The S3–S4 midpoint density in 1,2-dithiolane from energy bounds alone

1,2-Dithiolane, C₃H₆S₂, has the SMILES C1CSSC1, whose order numbers its heavy atoms. The conformer taken has these (x, y, z) in Å and their images under x → −x: C1 (0, −0.39, 0.65), C2 (−1.23, 0.18, −0.06), S3 (−1.04, −0.09, −1.82), H on C1 (0, −1.48, 0.57), H on C1 (0, −0.12, 1.71), H on C2 (−1.34, 1.24, 0.16), H on C2 (−2.15, −0.34, 0.25). Ĥ is the Coulomb Hamiltonian of 8 electrons (48 more are frozen) in 8 orbitals: 11a″² 15a′² 16a′² 12a″² of Hartree–Fock (RHF) in cc-pVDZ, and the span of their 4 most occupied MP2 natural virtuals. Its rounded integrals define a finite-basis problem, not the continuum one. Energies are in mEh, with totals counted from E(RHF) = −912.159 Eh. The Fock levels are 11a″ −458, 15a′ −436, 16a′ −416, 12a″ −301, 13a″ 226, 14a″ 485, 17a′ 563 and 18a′ 672. Percentages are uncertified weights of vectors in excitations i → a of the RHF determinant (only the largest are listed).

ψ is the lowest of 900 ¹A′ states (in Cs), and A is the S3–S4 midpoint density, the density of all electrons halfway between those nuclei (in a₀⁻³). Operators are projected on these states. Enclose ⟨A⟩ in ψ from the concavity of the lowest energy of Ĥ + λA, using a sharp floor under the second level and these trial states, found anew at each λ in fixed orbitals: configuration interaction truncated by excitation rank. Bounds are rounded outwards. Widths are taken from the printed bounds; other table entries, intermediate steps and diagnostics use unrounded values.

As exceptions, the worked example's bounds on ⟨A⟩, its δ, each λ* and ratios quoted in the text come from the printed numbers. The Ritz bound U is rounded up, and Temple's L down.

Shell by shell, RHF gives 0.09882 (frozen electrons) + 2×0.02477 (15a′) + 2×0.00012 (16a′) ≈ 0.1486. A's spectrum lies between A₋ = 0.0988 and A₊ = 0.1577. With ψ as a trial state, the lowest ¹A′ level of Ĥ + λ(A − 0.149) obeys E₀(λ) ≤ E₀(0) + λ(⟨A⟩ − 0.149). So ⟨A⟩ is enclosed by a Ritz bound U ≥ E₀(0) and Temple's L = E − σ²/(β − E) ≤ E₀(±λ), where E and σ are a trial state's mean energy and spread. β is the second level (at λ = 0, 97% 12a″ → 13a″) rounded down, and is proved by an untimed Cholesky factorization after lifting the lowest state. λ is in mEh per a₀⁻³.

CISDT (289 functions) has U = −33.99. At λ = 5000, L = −47.685 − 39.253²/(184 + 47.685) ≈ −54.34, so ⟨A⟩ ≥ 0.149 + (−54.34 + 33.99)/5000 ≈ 0.1449. At λ = −5000, L = −36.340 − 34.455²/(191 + 36.340) ≈ −41.57, so ⟨A⟩ ≤ 0.149 + (−33.99 + 41.57)/5000 ≈ 0.1506.
λ | E | σ | β | L | ⟨A⟩
−20000 | −95.12 | 30.4 | 129 | −99.25 | ≤ 0.1523
−10000 | −49.39 | 32.5 | 177 | −54.07 | ≤ 0.1511
−5000 | −36.34 | 34.5 | 191 | −41.57 | ≤ 0.1506
−2000 | −33.36 | 35.8 | 195 | −38.98 | ≤ 0.1515
−1000 | −33.39 | 36.3 | 195 | −39.15 | ≤ 0.1542
0 | −34.00 | 36.7 | 195 | −39.90 | –
1000 | −35.24 | 37.2 | 194 | −41.29 | ≥ 0.1417
2000 | −37.17 | 37.7 | 193 | −43.36 | ≥ 0.1443
5000 | −47.68 | 39.3 | 184 | −54.34 | ≥ 0.1449
10000 | −85.36 | 42.7 | 148 | −93.17 | ≥ 0.1430
20000 | −282.58 | 84.0 | −208 | −377.09 | ≥ 0.1318

Summed over excited states, the uncertified curvature −E₀″(0) is χ = 2×0.00286²/709 (83% 11a″ → 14a″) + 2×0.0139²/721 (87% 15a′ → 17a′) + 2×0.00241²/778 (51% 16a′² → 13a″²) + … ≈ 6.33×10⁻⁷. If the uncertainty δ = U − L(0) = 5.91 and χ stayed constant, ±λ would give a width of 2δ/λ + χλ, which is least, 0.0055, at λ* = √(11.82/(6.33×10⁻⁷)) ≈ 4300. Of the actual 0.0057, rounding aside, about 58% comes from curvature, 39% from the errors of L and the rest from the error of U. Upper bounds E cannot replace L: doing so at λ = ±20 would claim [0.148076, 0.148089], and miss the true 0.148062.

For each trial space, trying round λ in a range set by λ*, the excitation gap and A's spread, and with the width in units of 0.000516, the distance from RHF's 0.148578 to the uncertified true 0.148062:
trial | dimension | ms each | δ | λ* | best λ tried | lower | upper | width
RHF | 1 | <0.1 | 240 | 28000 | ±10000 | 0.103 | A₊ | 110
CISD | 81 | 0.4 | 7.4 | 4800 | ±5000 | 0.1442 | 0.1512 | 14
CISDT | 289 | 3 | 5.9 | 4300 | ±5000 | 0.1449 | 0.1506 | 11
CISDTQ | 611 | 15 | 0.072 | 480 | ±500 | 0.14775 | 0.14837 | 1.2
CISDTQ5 | 819 | 33 | 0.036 | 340 | ±500 | 0.14782 | 0.14829 | 0.91
CISDTQ56 | 891 | 46 | 0.00015 | 22 | ±20 | 0.148048 | 0.148076 | 0.054

From CISDT to CISDTQ56, δ shrinks 39000-fold and the width 200-fold. The RHF value, 0.1485781, is first excluded by CISDTQ, and CISDTQ56 proves that correlation in this space lowers ⟨A⟩ by 0.000502 to 0.000531 a₀⁻³. Of the uncertified shift, −0.000516, changes of occupation (chiefly 15a′ −0.019, 12a″ −0.018, 13a″ +0.016, 14a″ +0.015 and 17a′ +0.012) supply −0.000429. The other −0.000087 is off-diagonal, A_pq times the density matrix, with its largest term from 15a′–17a′ (2×0.0106×(−0.00394) ≈ −8.4×10⁻⁵).